The first gap of a non-separable two-dimensional optical lattice, without searching the zone

An atom in the infinite continuum has H = −(∂x² + ∂y²) + V, of period 2π in each coordinate, with

V = −C₁ − 0.8 C₂ − 0.2 C₃ − 0.2 C₄
C₁ = cos x
C₂ = cos y
C₃ = cos 2x
C₄ = cos x cos 3y

All quantities are dimensionless, and Eₙ(k) is the nth Bloch level. Bound Δ = min E₂(k) − max E₁(k).

Bounds are rounded outwards (lower ones down, upper ones up). Percentages and bounds on Δ come from the printed numbers.

First compare with separable potentials. For factors in [−1, 1], a product falls short of 1 by at most the sum of their shortfalls, and is at most the mean of their squares. Both bounds are exact at the origin:

−1 + cos x + cos 3y ≤ C₄ ≤ 1/2 + (1/4) cos 2x + (1/4) cos 6y
V ≥ V₋ = −0.1 − cos x − 0.25 cos 2x − 0.8 cos y − 0.05 cos 6y
V ≤ V₊ = 0.2 − 1.2 cos x − 0.2 cos 2x − 0.8 cos y − 0.2 cos 3y

Their bands are sums of one-dimensional bands, whose edges are periodic or antiperiodic levels. Leaving out the constants:

axis | V₋: band 1 starts above | V₋: band 2 starts above | V₊: band 1 ends below
x | −0.432 | 0.651 | −0.535
y | −0.262 | 0.554 | −0.222

So E₁ ≤ 0.2 − 0.535 − 0.222 = −0.557 and, exciting along y, E₂ ≥ −0.1 − 0.432 + 0.554 = 0.022. That proves Δ ≥ 0.579.

Next put walls at x, y = ±π. Every Bloch state is allowed by free (Neumann) walls, and every state within hard (Dirichlet) walls obeys any Bloch condition. So at all k, E₂ is at least the second free level N₂, and E₁ at most the first hard level D₁. The box's states separate by parity. Term by term, V ≥ v = −(1×1 + 0.8×1 + 0.2×1 + 0.2×1) = −2.2.

The factor cosⁿ(x/2) vanishes on the walls, and has ⟨−∂x²⟩ = n²/(8n − 4) and ⟨cos hx⟩ = n!²/[(n − h)!(n + h)!]. The product with n = 2 and 2 has kinetic energy 1/3 + 1/3, and ⟨C₁⟩ = 2/3, ⟨C₂⟩ = 2/3, ⟨C₃⟩ = 1/6 and ⟨C₄⟩ = 0. So D₁ ≤ −0.566, which with the bound from V₋ gives Δ ≥ 0.588.

N₂ is the least of the second all-even free level and the other parities' lowest ones. To see how one is bounded, take the lowest that is odd only in y.

function | kinetic energy t | mean square
f₁ = sin(y/2) | 0.25 | 1/2
f₂ = cos x sin(y/2) | 1.25 | 1/4
f₃ = sin(3y/2) | 2.25 | 1/2
f₄ = cos x sin(3y/2) | 3.25 | 1/4
f₅ = cos 2x sin(y/2) | 4.25 | 1/4
f₆ = sin(5y/2) | 6.25 | 1/2
f₇ = cos x sin(5y/2) | 7.25 | 1/4
f₈ = cos 3x sin(y/2) | 9.25 | 1/4
f₉ = cos 2x sin(5y/2) | 10.25 | 1/4
f₁₀ = sin(7y/2) | 12.25 | 1/2
f₁₁ = cos x sin(7y/2) | 13.25 | 1/4
f₁₂ = cos 2x sin(7y/2) | 16.25 | 1/4

C₁f₁ = f₂
C₂f₁ = −(1/2) f₁ + (1/2) f₃
C₃f₁ = f₅
C₄f₁ = −(1/2) f₇ + (1/2) f₁₁
Vf₁ = 0.4 f₁ − f₂ − 0.4 f₃ − 0.2 f₅ + 0.1 f₇ − 0.1 f₁₁
C₁f₂ = (1/2) f₁ + (1/2) f₅
C₂f₂ = −(1/2) f₂ + (1/2) f₄
C₃f₂ = (1/2) f₂ + (1/2) f₈
C₄f₂ = −(1/4) f₆ − (1/4) f₉ + (1/4) f₁₀ + (1/4) f₁₂
Vf₂ = −0.5 f₁ + 0.3 f₂ − 0.4 f₄ − 0.5 f₅ + 0.05 f₆ − 0.1 f₈ + 0.05 f₉ − 0.05 f₁₀ − 0.05 f₁₂

Orthogonal to f₁ and f₂, H ≥ t + v ≥ 2.25 − 2.2 = 0.05. So E = −0.25 is a lower bound if the Schur complement of H − E on f₁ and f₂ is nonnegative. Each other function lowers that by at most the product of its couplings over t + v − E, which leaves 1/2 × [[a, b], [b, c]], with
a = 0.9 − 0.16/0.3 − 0.02/2.3 − 0.005/5.3 − 0.005/11.3 ≥ 0.356
c = 0.9 − 0.08/1.3 − 0.125/2.3 − 0.0025/4.3 − 0.005/7.3 − 0.00125/8.3 − 0.0025/10.3 − 0.00125/14.3 ≥ 0.782
|b| = |−0.5 − 0.05/2.3| ≤ 0.522
As a > 0 and ac ≥ b², this level is at least −0.25. That is no better than the 0.022 from V₋.

In large bases of sines and cosines, Ritz's method and a Schur complement, with V ≥ −2.2 on the omitted functions, give:

walls | first function | its energy | lowest level | second level
free | 1 | 0 | [−0.686, −0.685] | [0.771, 0.772]
free | sin(y/2) | 0.65 | [0.13828, 0.13829] | –
free | sin(x/2) | 0.75 | [0.379, 0.380] | –
free | sin(x/2) sin(y/2) | 1.4 | [1.192, 1.193] | –
hard | cos(x/2) cos(y/2) | −0.4 | [−0.61364, −0.61363] | –

So N₂ ≥ 0.13828, from the sin(y/2) level, D₁ ≤ −0.61363, and Δ ≥ 0.75191. Conversely, E₂ ≤ 0.13829 at k = (0, 1/2) and E₁ ≥ −0.61364 at (1/2, 1/2), so Δ ≤ 0.75193. Reflected in the walls, a box's states are Bloch states, and here the walls lose nothing within the precision. Smaller bases, with at least one function for each level, fall short of that upper bound on Δ as follows.

kinetic energy up to | free functions | N₂ ≥ | D₁ ≤ | Δ ≥ | relative shortfall | time
1 | 6 | −1.24 | −0.39 | −0.85 | 213% | 19 ms
2.5 | 13 | 0.02 | −0.59 | 0.61 | 19% | 52 ms
5 | 22 | 0.136 | −0.603 | 0.739 | 1.7% | 20 ms
10 | 39 | 0.13820 | −0.61289 | 0.75109 | 0.11% | 17 ms
20 | 71 | 0.13828 | −0.61361 | 0.75189 | 0.0053% | 24 ms

Moving one pair of walls to 0 and 2π gives N₂ ≥ −0.659 and D₁ ≤ 0.426 for x; N₂ ≥ −0.64 and D₁ ≤ 0.166 for y. Each of these fails to separate the bands.